Raising a lower bound with batches of operators: one C–H σ bond and two lone pairs of dioxirane with its C–O3 bond stretched to 2.20 Å

Dioxirane (CH₂O₂, SMILES C1OO1, with its heavy atoms numbered from the left), with its C–O3 bond stretched from 1.36 to 2.20 Å. Bond lengths in Å: C–H5 1.08. We keep 6 electrons in 6 localized RHF/cc-pVDZ orbitals, and freeze the other 18. Filled in the mean field: 1 = σ(C–H5), 2 = p(O3), 3 = p′(O3). Empty: 4 = σ*(C–H5), 5 = outer p(O3), 6 = outer p′(O3). Outer orbitals lie beyond the valence shells.

Let a_p and b_p remove an up and a down electron from orbital p, and E_pq = a_p†a_q + b_p†b_q. Then H = Σ h_pq E_pq + ½ Σ (pq|rs) (E_pq E_rs − δ_qr E_ps) is defined by these rounded integrals, with h_pq = h_qp and (pq|rs) = (qp|rs) = (rs|pq). Any others are set to zero. That can drop small repulsion integrals, apart from their mean field, which we add to h. With that and the rounding, this H is only a model of the active space. Energies are in millihartree.
h11 = −2447, h22 = −2951, h33 = −2866, h44 = −1496, h55 = −1468, h66 = −1413, h12 = −3, h14 = −84, h15 = −6, h24 = −27, h25 = 531, h36 = 532, h45 = 29
(11|11) = 721, (11|22) = 229, (11|33) = 241, (11|44) = 646, (11|55) = 234, (11|66) = 214, (22|22) = 771, (22|33) = 656, (22|44) = 224, (22|55) = 648, (22|66) = 598, (33|33) = 688, (33|44) = 236, (33|55) = 563, (33|66) = 617, (44|44) = 638, (44|55) = 228, (44|66) = 210, (55|55) = 583, (55|66) = 533, (66|66) = 591
(13|13) = 3, (14|14) = 152, (15|15) = 3, (23|23) = 35, (25|25) = 156, (26|26) = 17, (34|34) = 2, (35|35) = 15, (36|36) = 140, (45|45) = 2, (56|56) = 27
(11|12) = −5, (11|14) = 17, (11|15) = −26, (11|24) = −9, (11|25) = 2, (11|36) = −10, (11|45) = 12, (22|12) = −2, (22|14) = 13, (22|15) = 10, (22|24) = 16, (22|25) = −208, (22|36) = −173, (22|45) = −10, (33|12) = −2, (33|14) = 21, (33|15) = 7, (33|24) = 12, (33|25) = −169, (33|36) = −176, (33|45) = −8, (44|12) = −4, (44|14) = −8, (44|15) = −22, (44|24) = −8, (44|36) = −10, (44|45) = 12, (55|14) = 9, (55|15) = 9, (55|24) = 12, (55|25) = −157, (55|36) = −137, (55|45) = −8, (66|12) = −2, (66|14) = 12, (66|15) = 8, (66|24) = 11, (66|25) = −147, (66|36) = −147, (66|45) = −8
(12|14) = −4, (12|25) = 2, (12|36) = 2, (13|34) = 2, (14|15) = 4, (14|25) = −2, (14|36) = −3, (14|45) = −10, (15|25) = −2, (15|36) = −2, (23|26) = −10, (23|35) = −10, (23|56) = 26, (24|25) = −7, (24|36) = −5, (25|36) = 115, (25|45) = 5, (26|35) = 16, (26|56) = −5, (35|56) = −5, (36|45) = 4

E₀ is the lowest energy of this finite-basis H for 6 electrons with total spin 0. ⟨H⟩ is linear in the moments γ_pq = ⟨E_pq⟩ and Γ(pq|rs) = ⟨E_pq E_rs⟩ − δ_qr γ_ps, the spin-free one- and two-electron reduced density matrices (RDMs). As H is real, we can take the state to be real, with γ_pq = γ_qp and Γ(pq|rs) = Γ(rs|pq) = Γ(qp|sr). Minimizing ⟨H⟩ over all values of the moments that meet a chosen set of necessary conditions is a semidefinite program, and gives a lower bound (the variational 2-RDM method, or bootstrap).

Our operators are the excitations E_pq, the triplet excitations M_pq = √6 b_p†a_q, the singlet pairs S_pq = b_q a_p + b_p a_q, the triplet pairs T_pq = √6 a_q a_p, the hole pairs S† and T†, and c_p = √2 a_p and c†. The square roots only clear fractions. Averaging a state over all directions of its spin leaves γ and Γ unchanged, so we always do so, for trial states too. Then γ and Γ determine the averages of our operators' products.

The N-representability conditions that we impose are:
- Sum rules, two for the number of electrons and one for the total spin: Σ γ_pp = 6, Σ_r Γ(pq|rr) = 5γ_pq and Σ_r Γ(pr|rq) = −γ_pq.
- Box bounds: 0 ≤ γ_pp ≤ 2, 0 ≤ Γ(pp|qq) ≤ 4, and any other γ is within ±1 and Γ within ±2.
- ⟨A†A⟩ ≥ 0 for each single operator A above.
- The square O†O has ⟨O†O⟩ ≥ 0 for every real combination O of the operators in a chosen basis, so that their moment matrix ⟨A†B⟩ is positive semidefinite. It has a block for each type of operator, and the constant 1 counts as type E. Complete blocks give the P (S, T), Q (S†, T†) and G (E, M) conditions.

This H is small enough to diagonalize, so we do that first. To make a trial state, we take the main kets of the exact lowest state, and optimize and round their amplitudes. This trial state, which we don't normalize, gives an upper bound. In its kets, pq creates the singlet pair a_p†b_q† + a_q†b_p†, and pp creates a_p†b_p†.
ψ = 200|11 22 33⟩ − 17|22 33 44⟩ − 11|11 33 55⟩ − 10|11 22 66⟩ − 6|11 25 36⟩ + 2|11 23 56⟩ + |11 55 66⟩ + |25 36 44⟩
Its energy is U ≈ −9963.837, and its correlation energy, counted from its first ket, is 44. The orbitals hold 1.99, 1.99, 1.99, 0.01, 0.01 and 0.01 electrons. By the gap we mean U minus the lower bound, and by a gain or loss a rise or fall of the lower bound. We also solve with complete blocks beforehand, and use that bound and E₀ to judge our progress and decide when to stop.

We start from 61 operators, and add 6 by a quick search that, after each solve, takes the candidate with the highest estimated gain per operator. That gives this basis:
Complete blocks: c, c†
Block E: 1, E11, E14, E15, E21, E22, E24, E25, E33, E36, E41, E44, E45, E52, E55, E63, E66
Block M: M11, M14, M22, M24, M25, M33, M36, M41, M44, M52, M54, M55, M63, M66
Block S: S11, S14, S22, S25, S33, S36, S44, S55, S66
Block S†: S11†, S14†, S22†, S25†, S33†, S36†, S44†, S55†, S66†
Block T: T14, T25, T36
Block T†: T14†, T25†, T36†
The bound is then −9970.92.

For a large molecule, one solve for each operator is too slow, so here we add batches of up to 6. A candidate is an operator or small group that would give its block a negative eigenvalue at the minimizer, and its square is that of the lowest eigenvector. In each round we shortlist up to 80 candidates, by cheap estimates that use ψ. Choices are made before rounding, and ties or very near ties are broken arbitrarily. Gains, losses and computed bounds follow from the rounded gaps, so a very small gain or loss shows as zero. Moments, matrix entries, weights and other diagnostics are each rounded from unrounded values, so they can disagree in the last digits, or show as zero when small. Numbers are computed in floating point unless they are called proved. Proved bounds are rounded outwards, and the windows between them come from the printed numbers, as do percentages. By the minimizer we mean the optimal moments, taken near their analytic centre if they aren't unique.

If a square averages to −v at the minimizer, forcing it up to zero should raise the bound by about kv²/2, where k is its stiffness. A new operator often gains more than that, since it allows other squares too. One extra solve gives the stiffness of every square: 1/k = gᵀ(∇²Φ)⁻¹g, where g is the gradient of that average with respect to the independent moments, and Φ = −μ Σ log det is the interior-point solver's barrier, summed over the blocks and scalar inequalities, at the central path's point with μ = gap/200.

Candidates can overlap, if they push the minimizer the same way. With C_ij = g_iᵀ(∇²Φ)⁻¹g_j, the overlap of two is C_ij/√(C_ii C_jj), and a batch's joint estimate is the maximum of w·v − wᵀCw/2 over weights w ≥ 0. We fill batches in several ways: by violation per operator, by estimate per operator, by whatever adds most to the joint estimate per operator, and by estimate within each of the two most promising blocks, if that gives a full batch that is new. To offset the factors √6, we divide the violations in blocks M, T and T† by 3 before comparing them. We then solve again for each batch and keep the best. The gains of single candidates and pairs are shown only for comparison, and the pairs are mostly those with the lowest and highest overlaps.

The dual solution is a certificate: it writes ⟨H⟩ as the bound plus nonnegative terms, such as weighted squares. A term's slack is its value in ψ, so the slacks add up to the gap and show where the bound, or ψ, falls short. In a tight certificate, an operator's square can therefore have a large weight only if the operator nearly annihilates ψ. A certificate's split into squares isn't unique, so squares that we quote in different places can come from different splits.

Round 1. The gap is 7.08.
The candidates in any of the batches:
add | lowest eigenvector of the enlarged matrix | eigenvalue −v | eigenvector's square in ψ | k | kv²/2 | gain
E12 | 0.7 E12 + 0.5 E25 + 0.4 E36 + 0.2 E22 + … | −0.058 | 0.0090 | 130 | 0.22 | 0.77
E35, E64 | 0.7 E35 − 0.7 E64 | −0.0094 | 0.0071 | 390 | 0.02 | 0.02
E42 | 0.7 E25 + 0.5 E36 + 0.3 E44 − 0.06 E42 + … | −0.0064 | 0.0074 | 16000 | 0.33 | 0.83
E51 | 0.6 E36 + 0.5 E25 + 0.3 E14 − 0.03 E51 + … | −0.0024 | 0.0039 | 28000 | 0.08 | 0.20
E54 | 0.7 E54 + 0.6 E36 − 0.4 E14 + 0.2 E55 + … | −0.052 | 0.0080 | 190 | 0.26 | 0.97
M12 | 0.7 M12 − 0.6 M25 − 0.2 M66 + 0.2 M11 + … | −0.17 | 0.023 | 0.090 | <0.01 | 0.66
M21 | 0.7 M21 + 0.6 M11 − 0.3 M66 + 0.2 M25 + … | −0.13 | 0.022 | 0.12 | <0.01 | 0.85
S23, S56 | S56 + 0.09 S23 | −0.018 | 0.0038 | 5400 | 0.87 | 0.56
S12† | 0.7 S11† − 0.7 S12† + 0.3 S25† + 0.06 S22† + … | −0.034 | 0.0019 | 0.80 | <0.01 | 0.70
S15† | 0.7 S15† + 0.7 S22† − 0.2 S11† + 0.1 S25† + … | −0.10 | 0.010 | 2.3 | 0.01 | 0.98
T45 | 0.8 T14 − 0.6 T45 + … | −0.032 | 0.0001 | 980 | 0.50 | 0.50
T15† | 0.8 T25† + 0.6 T15† − 0.2 T14† | −0.032 | 0.017 | 1300 | 0.67 | 0.64
T24† | 0.7 T14† + 0.7 T24† − 0.2 T25† | −0.047 | 0.015 | 1000 | 1.1 | 0.99
Some pairs of them:
one | other | overlap | gain from both
E35, E64 | E42 | −0.60 | 1.05
E35, E64 | E54 | 0.89 | 0.97
E42 | M12 | −0.02 | 1.50
M12 | M21 | 0.59 | 1.00
The batches:
filled by | candidates | sum of estimates | joint estimate | gain
most violated | S15†; E12; M12; E54; M21; S12† | 0.49 | 0.46 | 2.00
highest estimates | T24†; T15†; T45; S23, S56; E42 | 3.47 | 2.5 | 2.26
best joint estimate | T24†; T45; S23, S56; E54; E42 | 3.06 | 2.9 | 2.75
block E only | E42; E54; E12; E51; E35, E64 | 0.91 | 2.0 | 3.13
We keep E12, E35, E42, E51, E54 and E64.

Round 2. The gap is 3.95.
Terms with most slack, taking at most one from each block: the square of M25 − 0.62 M66 + 0.57 M36 − 0.57 M33 + … with weight 87 has 0.7; the square of E25 + 0.72 E36 + 0.52 E11 − 1.29 + … with weight 476 has 0.5.
The candidates in any of the batches:
add | eigenvector | −v | in ψ | k | kv²/2 | gain
E23, E56 | 0.7 E56 + 0.7 E23 + … | −0.018 | 0.0001 | 4900 | 0.79 | 1.32
E32, E65 | 0.7 E32 + 0.7 E65 + 0.07 E64 + … | −0.018 | 0.0001 | 4500 | 0.73 | 1.31
M35, M62 | M35 − 0.05 M62 | −0.0071 | 0.0013 | 2300 | 0.06 | 0.08
S12 | 0.9 S55 + 0.2 S25 + 0.2 S36 − 0.006 S12 + … | −0.000068 | 0.0055 | 900 | <0.01 | 0.00
S15 | 0.6 S55 + 0.6 S15 + 0.4 S25 + 0.2 S36 + … | −0.0081 | 0.0082 | 0.091 | <0.01 | 0.01
S23, S56 | S56 + 0.09 S23 | −0.016 | 0.0031 | 6600 | 0.84 | 0.48
S35, S46 | 0.9 S46 + 0.4 S35 | −0.0033 | 0.0013 | 40 | <0.01 | 0.00
S12† | 0.7 S22† − 0.7 S12† + 0.1 S25† + 0.06 S36† + … | −0.017 | 0.0029 | 0.57 | <0.01 | 0.01
S15† | 0.7 S25† + 0.5 S15† + 0.4 S36† − 0.2 S14† + … | −0.0044 | 0.010 | 0.025 | <0.01 | 0.00
S23†, S56† | S23† + 0.09 S56† | −0.016 | 0.0031 | 9900 | 1.3 | 0.54
S24† | 0.6 S22† + 0.6 S36† + 0.5 S25† + 0.2 S24† + … | −0.00023 | 0.0081 | 0.14 | <0.01 | 0.00
S45† | 0.8 S22† − 0.6 S11† − 0.05 S44† − 0.021 S45† + … | −0.00090 | 0.0043 | 1000 | <0.01 | 0.02
Some pairs of them:
one | other | overlap | gain from both
E23, E56 | M35, M62 | −0.49 | 1.46
S12 | S12† | 0.96 | 0.02
S15 | S15† | 0.99 | 0.02
S23, S56 | S15† | 0.00 | 0.49
The batches:
filled by | candidates | sum of estimates | joint estimate | gain
most violated | S12†; E32, E65; E23, E56; S15 | 1.52 | 0.76 | 1.39
highest estimates | S23†, S56†; S23, S56; E23, E56 | 2.93 | 1.6 | 1.50
best joint estimate | S23†, S56†; E23, E56; M35, M62 | 2.15 | 1.6 | 1.50
block S† only | S23†, S56†; S45†; S12†; S15†; S24† | 1.3 | 1.3 | 0.59
block S only | S23, S56; S35, S46; S15; S12 | 0.84 | 0.80 | 0.50
We keep E23, E56, S23, S56, S23† and S56†. Since E23 puts an electron into the nearly full p(O3), it nearly annihilates ψ, and its square averages to only 0.011 there. The new certificate has E23 in the square of E56 + 0.9 E23 − 0.06 E35, with weight 148, and its cross terms with E23 supply −17 of the coefficient −20 of Γ(23|53) in ⟨H⟩.

Round 3. The gap is 2.453.
Terms with most slack: the square of E25 + 0.77 E36 + 0.44 E11 − 0.92 + … with weight 452 has 0.5; the square of S25 + 0.99 S36 + 0.2 S55 − 0.09 S66 + … with weight 21 has 0.41; the square of M66 + 0.97 M33 − 0.67 M22 − 0.63 M55 + … with weight 48 has 0.31.
The candidates in any of the batches:
add | eigenvector | −v | in ψ | k | kv²/2 | gain
E26 | 0.7 E26 + 0.7 E35 + 0.03 E64 + … | −0.0053 | 0.00092 | 4.0 | <0.001 | 0.424
E32 | 0.7 E64 − 0.6 E56 − 0.3 E32 + 0.2 E23 + … | −0.0017 | 0.015 | 120 | <0.001 | 0.030
E46 | 0.7 E23 + 0.7 E56 − 0.1 E46 + 0.09 E64 + … | −0.00010 | 0.00032 | 8300 | <0.001 | 0.000
E53 | E35 + 0.1 E23 + 0.08 E64 + 0.018 E53 + … | −0.00066 | 0.0017 | 640 | <0.001 | 0.067
E62 | E35 − 0.09 E64 − 0.04 E23 − 0.019 E62 + … | −0.00068 | 0.00025 | 160000 | 0.037 | 0.097
E65 | 0.7 E64 + 0.6 E23 + 0.3 E65 − 0.3 E56 + … | −0.0013 | 0.016 | 94 | <0.001 | 0.008
M21 | 0.6 M21 + 0.5 M22 − 0.5 M66 − 0.3 M33 + … | −0.018 | 0.016 | 0.070 | <0.001 | 0.037
M45 | 0.8 M36 − 0.4 M45 + 0.3 M24 − 0.2 M11 + … | −0.0046 | 0.0052 | 14 | <0.001 | 0.020
M46, M65 | 0.8 M65 + 0.7 M46 | −0.010 | 0.026 | 20 | 0.001 | 0.000
S15 | 0.6 S55 + 0.6 S15 + 0.5 S25 + 0.3 S36 + … | −0.0062 | 0.0075 | 0.025 | <0.001 | 0.008
S24 | 0.7 S36 + 0.5 S24 + 0.5 S25 + 0.03 S14 + … | −0.0074 | 0.011 | 0.010 | <0.001 | 0.000
S45 | 0.7 S66 − 0.7 S45 − 0.08 S44 + 0.04 S55 + … | −0.024 | 0.0017 | 0.59 | <0.001 | 0.011
S12† | 0.7 S22† − 0.7 S12† + 0.08 S11† + 0.08 S25† + … | −0.018 | 0.0009 | 1.0 | <0.001 | 0.026
S24† | 0.7 S36† + 0.6 S24† + 0.4 S25† + 0.09 S14† + … | −0.0075 | 0.010 | 0.010 | <0.001 | 0.000
S45† | 0.8 S22† − 0.5 S11† + 0.05 S55† − 0.022 S45† + … | −0.0010 | 0.0021 | 910 | <0.001 | 0.060
T15 | 0.9 T25 + 0.3 T14 + 0.3 T15 | −0.0026 | 0.0032 | 4600 | 0.016 | 0.024
T12† | 0.9 T25† + 0.2 T12† − 0.2 T14† | −0.00052 | 0.00054 | 5000 | 0.001 | 0.002
T13†, T23† | 0.8 T13† − 0.5 T23† | −0.0028 | 0.0018 | 0.015 | <0.001 | 0.000
T15† | T25† + 0.3 T15† + … | −0.0031 | 0.0041 | 2800 | 0.013 | 0.021
T24† | 0.9 T36† + 0.4 T24† + 0.2 T14† − 0.2 T25† | −0.0058 | 0.0054 | 0.013 | <0.001 | 0.011
T45† | T14† + … | −0.0000030 | 0.0000030 | 1700000 | <0.001 | 0.000
Some pairs of them:
one | other | overlap | gain from both
S15 | S45† | 0.00 | 0.066
S24 | S24† | 1.00 | 0.002
S45 | S45† | 0.98 | 0.064
S24† | T24† | −1.00 | 0.011
The batches:
filled by | candidates | sum of estimates | joint estimate | gain
most violated | S45; S12†; S24†; S24; S15; M21 | 0.000 | <0.001 | 0.060
highest estimates | E62; T15; T15†; T12†; M46, M65 | 0.068 | 0.061 | 0.130
best joint estimate | E62; T15; M45; T12†; T15†; S45† | 0.067 | 0.072 | 0.194
block E only | E62; E32; E53; E65; E26; E46 | 0.037 | 0.036 | 1.217
block T† only | T15†; T12†; T45†; T24†; T13†, T23† | 0.014 | 0.020 | 0.044
We keep E26, E32, E46, E53, E62 and E65. To see why E26 and E53 go together, note that E26|11 25 36⟩ = −E53|11 22 33⟩ and E26|11 23 56⟩ = −E53|11 22 33⟩. In ψ, |11 25 36⟩, |11 23 56⟩ and |11 22 33⟩ have amplitudes −6, 2 and 200, so they cancel in E26 − 0.02 E53. Its square averages to 0.000063 in ψ, against 0.00088 for E26 alone. The new certificate has E53 in the square of E26 + 0.98 E35 − 0.18 E56 − 0.018 E53 + …, with weight 192.

With 18 operators added, the bound is −9965.073 and the gap is 1.236. We stop here, because little is left to gain in this way.

To judge what completing one block would gain, we can add up kv²/2 over the negative eigenvectors that it would have at the last minimizer:
block | lowest eigenvalue | Σ kv²/2 | gain
E | −0.013 | <0.001 | 0.017
M | −0.023 | <0.001 | 0.098
S | −0.014 | <0.001 | 0.022
S† | −0.015 | 0.002 | 0.086
T | −0.010 | <0.001 | 0.019
T† | −0.0047 | <0.001 | 0.037
Completing every block, which gives all of P, Q and G, would leave a gap of 1.046. Adding the T1 and T2 conditions as well, ⟨O†O + OO†⟩ ≥ 0 for every cubic O, would leave 0.772.

The sum-of-squares certificate for the conditions that we chose, rounded to rational numbers and verified in exact arithmetic, proves E₀ ≥ −9965.074. These are some of its main squares:
weight | operator | slack
587 | E25 + 0.33 E36 + 0.26 E11 − 0.46 + … | 0.37
518 | E36 + 0.21 E44 + 0.21 E11 − 0.51 + … | 0.14
423 | E11 + 0.98 E44 − 0.19 E14 − 2.05 + … | 0.06
386 | E14 + 0.09 E41 + 0.03 E15 − 0.03 E54 + … | 0.09
183 | S11† + 0.09 S44† − 0.04 S14† + … | 0.05
171 | M66 + 0.99 M33 + 0.96 M55 + 0.96 M22 + … | 0.02
Since E25 takes an electron from the nearly empty outer p(O3), it nearly annihilates ψ, and its square averages to only 0.016 there.
The sum E11 + E44 counts the electrons in σ(C–H5) and σ*(C–H5) together, and that number fluctuates much less than its parts: its variance is 0 in ψ, against 0.029 for E44 alone.
The sum E11 + E44 counts the electrons in σ(C–H5) and σ*(C–H5) together, and that number fluctuates much less than its parts: its variance is 0 in ψ, against 0.029 for E11 alone.

With the trial state, we have proved −9965.074 ≤ E₀ ≤ −9963.836, a window of 1.238, or 2.8% of ψ's correlation energy. Our earlier diagonalization gave E₀ ≈ −9964.578, so the lower bound is off by 0.496 and the upper by 0.742.